Beyond T2 with three-electron density matrices: trimethylamine (C₃H₉N), (6e, 6o)

The model geometry is C3v, with these bond lengths in Å: each C–N 1.45; C1–H1, C1–H3, C2–H5, C2–H6, C3–H7, C3–H8 1.09; C1–H2, C2–H4, C3–H9 1.10. Angles: C2–N–C1 111°, H2–C1–N 113°, H1–C1–N 109°. Dihedrals: H1–C1–N–C2 58°, C2–N–C1–H2 about −62°, H3–C1–N–C2 about 178°. H is the Coulomb Hamiltonian of 6 electrons in the 6 natural orbitals of a ¹A′ CASSCF/cc-pVDZ solution, with 14 inner orbitals (9 a′, 5 a″) kept full. This finite model is defined by its integrals in double precision, and its lower bounds say nothing about the continuum.

Orbitals (Cs labels; main atomic weights):
1 (a′): σ(C–N); N 2p 45%, C 2p 31%
2 (a′): σ(C1–N); N 2p 53%, C1 2p 25%
3 (a″): σ(C2–N, C3–N); N 2p 53%, C2/C3 2p 37%
4 (a′): σ*(C–N); C 2p 37%, N 2s 28%, non-valence 10%
5 (a′): σ*(C1–N); N 2p 40%, C1 2p 24%, C2/C3 2p 13%
6 (a″): σ*(C2–N, C3–N); N 2p 40%, C2/C3 2p 37%

The determinant Φ with occupations |222000⟩ lies at −173.2811 hartree. E is H's lowest singlet eigenvalue, in millihartree (mEh) from there, and −E will be called the correlation energy. How much of the gap that the two-electron conditions leave do the four three-electron conditions close, and which of them matter?

Energy bounds are rounded outwards (lower ones down, upper ones up). The gaps and percentages that follow come from the printed numbers.

⟨H⟩ is linear in the one- and two-electron density matrices (the moments), so its minimum under conditions that every state obeys is a lower bound, here certified in interval arithmetic. The minimizing moments are called the optimum. With annihilators a, occupations n = a†a and their total N, ⟨B†B⟩ ≥ 0 for any linear combination B of monomials aa (D), a†a† (Q) or a†a (G). For aaa (T1) or a†aa (T2), the three-electron terms cancel in ⟨B†B + BB†⟩ ≥ 0. The moments are spin-invariant, and obey the sum rules ⟨X(N − 6)⟩ = ⟨XS_z⟩ = 0 for X = 1 or a†a.

Full CI (95 ¹A′ functions) gives a state Ψ with the leading weights |222000⟩ 0.970, |112110⟩ 0.0054, |121101⟩ 0.0054, |211011⟩ 0.0040, |202020⟩ 0.0040, |220002⟩ 0.0040. Ψ proves E ≤ −71.9089 and is numerically exact, so a lower bound's gap to that is its own slack. With two-electron moments alone:
conditions | E ≥ | gap | gap over −E | seconds
DQG | −75.61 | 3.7011 | 5.1% | 0.07
DQG+T1 | −72.820 | 0.9111 | 1.3% | 0.1
DQG+T1+T2 | −72.0600 | 0.1511 | 0.21% | 0.6

T1 and T2 each ask only that a sum of two squares be positive. With three-electron moments as further unknowns, each square can be held positive alone: ⟨B†B⟩ ≥ 0 for B of type aaa (D3) and a†a†a† (Q3), which add up to T1, and a†aa (E3) and a†a†a (F3), which add up to T2. The sum rules, now also with X = a†a†aa, tie the 20 electron triples to the 15 pairs. The unknowns grow from 204 to 1,579, and the new conditions are matrices of these sizes, by spatial symmetry.
operators | a′ | a″
D3, Q3, spin 1/2 | 36 | 34
D3, Q3, spin 3/2 | 8 | 12
E3, F3, spin 1/2 | 112 | 104
E3, F3, spin 3/2 | 44 | 46

Each line below adds some of them to DQG+T1+T2. An eigenvalue is the least value of a condition's mean square over B with coefficients of norm 1, and the last column has those below −10⁻⁵ of the conditions left out, at the optimum found. That optimum is uncertified. Its three-electron moments do not enter ⟨H⟩ and need not be unique, so one violated inequality can sometimes be mended at no cost, even where the whole condition cannot.
added | E ≥ | gap over −E | share of the DQG+T1+T2 gap closed | seconds | eigenvalues
D3 and Q3 | −72.0600 | 0.21% | 0% | 3.4 | E3 −0.00072, F3 −0.00081
E3 | −71.9166 | 0.011% | 95% | 4.4 | Q3 −0.00002, F3 −0.00003
F3 | −71.9180 | 0.013% | 94% | 4.4 | D3 −0.00002, E3 −0.00003
E3 and F3 | −71.9106 | 0.0024% | 99% | 5.4 | –
all four | −71.9105 | 0.0022% | 99% | 5.8 | –

With D3 and Q3, the optimum violates F3, for example on orbitals 1 [σ(C–N)], 2 [σ(C1–N)], 3 [σ(C2–N, C3–N)], 5 [σ*(C1–N)] and 6 [σ*(C2–N, C3–N)]. Take B₁ = a†₁↑a†₃↓a₅↓ and B₂ = a†₁↑a†₂↓a₆↓.
rounded mean of | Ψ | optimum
B₁†B₁ = (1−n₁↑)(1−n₃↓)n₅↓ = n₅↓ − n₁↑n₅↓ − n₃↓n₅↓ + n₁↑n₃↓n₅↓ | 0.000114 | 0.000047
B₂†B₂ = (1−n₁↑)(1−n₂↓)n₆↓ | 0.000114 | 0.000047
B₁†B₂ = −(1−n₁↑)a†₂↓a†₅↓a₆↓a₃↓ | −0.000038 | −0.000055
In the last column the cross term's size exceeds the Cauchy–Schwarz limit √(0.000047×0.000047) = 0.000047. For B = B₁ + B₂, ⟨B†B⟩ = 0.000047 + 0.000047 − 2×0.000055 = −0.000016, against 0.000152 in Ψ. T2 lets this pass, because the optimum's ⟨BB†⟩ is about 2.0, which makes up for it. Imposing this 2×2 block alone gains next to nothing.

The optima can be compared with Ψ. In this selection, n with no arrow counts both spins, and S is an orbital's spin.
rounded mean of | Ψ | all four | DQG+T1+T2 | DQG
n₁, n₂, n₃ | 1.980 | 1.980 | 1.980 | 1.978
n₄ | 0.022 | 0.022 | 0.022 | 0.022
n₅, n₆ | 0.019 | 0.019 | 0.020 | 0.022
a†₅↑a†₅↓a₂↓a₂↑ | −0.064 | −0.064 | −0.064 | −0.069
a†₄↑a†₄↓a₁↓a₁↑ | −0.062 | −0.062 | −0.063 | −0.067
a†₄↑a†₄↓a₂↓a₂↑ | −0.023 | −0.023 | −0.023 | −0.020
S₁·S₄ | −0.005 | −0.005 | −0.005 | −0.004
S₂·S₅ | −0.005 | −0.005 | −0.005 | −0.004

So −71.9105 ≤ E ≤ −71.9089. The three-electron conditions divide the gap by about 0.1511/0.0016 = 94, for 9.7 times the run time.